Concavity in a coupling for the spin-1/2 XXZ model on a graph of six sites and eleven bonds

The bonds ⟨ij⟩ are 1–2, 1–3, 1–4, 2–3, 2–4, 2–5, 3–4, 3–5, 4–5, 4–6, 5–6. H = Σ J [Δ SᵢᶻSⱼᶻ − SᵢˣSⱼˣ − SᵢʸSⱼʸ], in the sector whose total Sᶻ is N below its maximum. Bound the lowest eigenvalue E(Δ) over the whole range given, and at its midpoint the ground-state mean O of dH/dΔ, which is Σ J SᵢᶻSⱼᶻ.
  (a) N = 3; J = 8 on 4–5 and 4 elsewhere; 0 ≤ Δ ≤ 2
  (b) N = 3; J = 4; −1 ≤ Δ ≤ 3
  (c) N = 3; J = 4; −3 ≤ Δ ≤ −1

Bounds are rounded outwards (lower ones down, upper ones up). Percentages come from the rounded numbers as printed.

(a) No off-diagonal element is positive, so by Perron–Frobenius some ground state is nonnegative and has every symmetry. Up to the site permutation (2 3), and flipping all spins, the amplitudes (with their weights) are ψ₁ on ↓↓↓↑↑↑ (2), ψ₂ on ↓↓↑↓↑↑ (4), ψ₃ on ↓↓↑↑↓↑ (4), ψ₄ on ↓↓↑↑↑↓ (4), ψ₅ on ↓↑↑↓↓↑ (2), ψ₆ on ↓↑↑↓↑↓ (2), ψ₇ on ↓↑↑↑↓↓ (2). The weight w counts the configurations that share an amplitude. H is symmetric for the squared norm Σ wψ², and ⟨H⟩ = Σ wψ(Hψ)/Σ wψ². On the amplitudes, H acts as
  (Hψ)₁ = 2Δψ₁ − 4ψ₂ − 4ψ₃ − 2ψ₇
  (Hψ)₂ = −2ψ₁ + (−2 − 2Δ)ψ₂ − 4ψ₃ − 2ψ₄ − 2ψ₅ − 2ψ₇
  (Hψ)₃ = −2ψ₁ − 4ψ₂ + (−2 − 4Δ)ψ₃ − 4ψ₄ − 2ψ₅ − 2ψ₆
  (Hψ)₄ = −2ψ₂ − 4ψ₃ + (−2 − 2Δ)ψ₄ − 2ψ₅ − 2ψ₆ − 2ψ₇
  (Hψ)₅ = −4ψ₂ − 4ψ₃ − 4ψ₄ − 4Δψ₅ − 2ψ₆ − 2ψ₇
  (Hψ)₆ = −4ψ₃ − 4ψ₄ − 2ψ₅ − 2Δψ₆ − 4ψ₇
  (Hψ)₇ = −2ψ₁ − 4ψ₂ − 4ψ₄ − 2ψ₅ − 4ψ₆ − 4Δψ₇

For any positive ψ, the lowest level is a weighted average of the entry-by-entry ratios Hψ/ψ, as the overlap of ψ with that nonnegative ground state shows. So the least ratio is a lower bound (Barta). Barta's bound at the two ends:
  at Δ = 0, ψ = (31, 42, 47, 44, 49, 45, 47) gives Hψ = (−450, −614, −688, −642, −716, −650, −684) and E ≥ −688/47 ≥ −14.64
  at Δ = 2, ψ = (13, 26, 36, 28, 39, 29, 35) gives Hψ = (−266, −530, −738, −570, −800, −590, −716) and E ≥ −800/39 ≥ −20.52
A minimum of linear functions is concave, so in between E lies above the chord through these bounds: E ≥ −14.64 − 2.94Δ.

The trial state (7, 11, 14, 12, 15, 12, 14) gives
  E ≤ [−1792 − 7656 − 10528 − 8832 − 6000 − 4560 − 5152 + (196 − 968 − 3136 − 1152 − 1800 − 576 − 1568)Δ]/(98 + 484 + 784 + 576 + 450 + 288 + 392) = (−44520 − 9004Δ)/3072,
so −17.580 ≤ E(1) ≤ −17.42. The midpoint's ground state is a trial state at both ends, so E(midpoint ± s) ≤ E(midpoint) ± sO. Thus (−20.52 + 17.42) ≤ O ≤ (−17.42 + 14.64), or −3.100 ≤ O ≤ −2.780. Numerically (uncertified) E(1) ≈ −17.428 and O ≈ −2.935, so the range is 11% of |O|.

(b) Now
  (Hψ)₁ = Δψ₁ − 4ψ₂ − 4ψ₃ − 2ψ₇
  (Hψ)₂ = −2ψ₁ + (−2 − Δ)ψ₂ − 2ψ₃ − 2ψ₄ − 2ψ₅ − 2ψ₇
  (Hψ)₃ = −2ψ₁ − 2ψ₂ + (−2 − 3Δ)ψ₃ − 4ψ₄ − 2ψ₅ − 2ψ₆
  (Hψ)₄ = −2ψ₂ − 4ψ₃ + (−2 − 3Δ)ψ₄ − 2ψ₅ − 2ψ₆ − 2ψ₇
  (Hψ)₅ = −4ψ₂ − 4ψ₃ − 4ψ₄ − 5Δψ₅ − 2ψ₆ − 2ψ₇
  (Hψ)₆ = −4ψ₃ − 4ψ₄ − 2ψ₅ − Δψ₆ − 2ψ₇
  (Hψ)₇ = −2ψ₁ − 4ψ₂ − 4ψ₄ − 2ψ₅ − 2ψ₆ − 3Δψ₇

Barta's bound at the two ends:
  at Δ = −1, ψ = (1, 1, 1, 1, 1, 1, 1) gives Hψ = (−11, −11, −11, −11, −11, −11, −11) and E ≥ −11
  at Δ = 3, ψ = (5, 9, 15, 16, 28, 11, 14) gives Hψ = (−109, −201, −335, −360, −630, −241, −314) and E ≥ −45/2 = −22.5
The chord gives E ≥ −13.875 − 2.875Δ.

The trial state (4, 6, 8, 9, 11, 7, 8) gives
  E ≤ [−576 − 2208 − 3456 − 4104 − 2684 − 1484 − 1664 + (32 − 144 − 768 − 972 − 1210 − 98 − 384)Δ]/(32 + 144 + 256 + 324 + 242 + 98 + 128) = (−16176 − 3544Δ)/1224,
so −16.750 ≤ E(1) ≤ −16.11. The ends then give (−22.5 + 16.11)/2 ≤ O ≤ (−16.11 + 11)/2, or −3.195 ≤ O ≤ −2.555. Numerically E(1) ≈ −16.119 and O ≈ −2.870, so the range is 22% of |O|.

(c) Now
  (Hψ)₁ = Δψ₁ − 4ψ₂ − 4ψ₃ − 2ψ₇
  (Hψ)₂ = −2ψ₁ + (−2 − Δ)ψ₂ − 2ψ₃ − 2ψ₄ − 2ψ₅ − 2ψ₇
  (Hψ)₃ = −2ψ₁ − 2ψ₂ + (−2 − 3Δ)ψ₃ − 4ψ₄ − 2ψ₅ − 2ψ₆
  (Hψ)₄ = −2ψ₂ − 4ψ₃ + (−2 − 3Δ)ψ₄ − 2ψ₅ − 2ψ₆ − 2ψ₇
  (Hψ)₅ = −4ψ₂ − 4ψ₃ − 4ψ₄ − 5Δψ₅ − 2ψ₆ − 2ψ₇
  (Hψ)₆ = −4ψ₃ − 4ψ₄ − 2ψ₅ − Δψ₆ − 2ψ₇
  (Hψ)₇ = −2ψ₁ − 4ψ₂ − 4ψ₄ − 2ψ₅ − 2ψ₆ − 3Δψ₇

Barta's bound at the two ends:
  at Δ = −3, ψ = (54, 31, 22, 19, 17, 23, 24) gives Hψ = (−422, −241, −172, −145, −127, −177, −172) and E ≥ −86/11 ≥ −7.82
  at Δ = −1, ψ = (1, 1, 1, 1, 1, 1, 1) gives Hψ = (−11, −11, −11, −11, −11, −11, −11) and E ≥ −11
The chord gives E ≥ −12.59 − 1.59Δ.

The trial state (15, 12, 10, 9, 9, 10, 10) gives
  E ≤ [−3240 − 6240 − 5920 − 5040 − 2952 − 2280 − 3040 + (450 − 576 − 1200 − 972 − 810 − 200 − 600)Δ]/(450 + 576 + 400 + 324 + 162 + 200 + 200) = (−28712 − 3908Δ)/2312,
so −9.410 ≤ E(−2) ≤ −9.03. The ends then give (−11 + 9.03) ≤ O ≤ (−9.03 + 7.82), or −1.970 ≤ O ≤ −1.210. Numerically E(−2) ≈ −9.046 and O ≈ −1.675, so the range is 45% of |O|.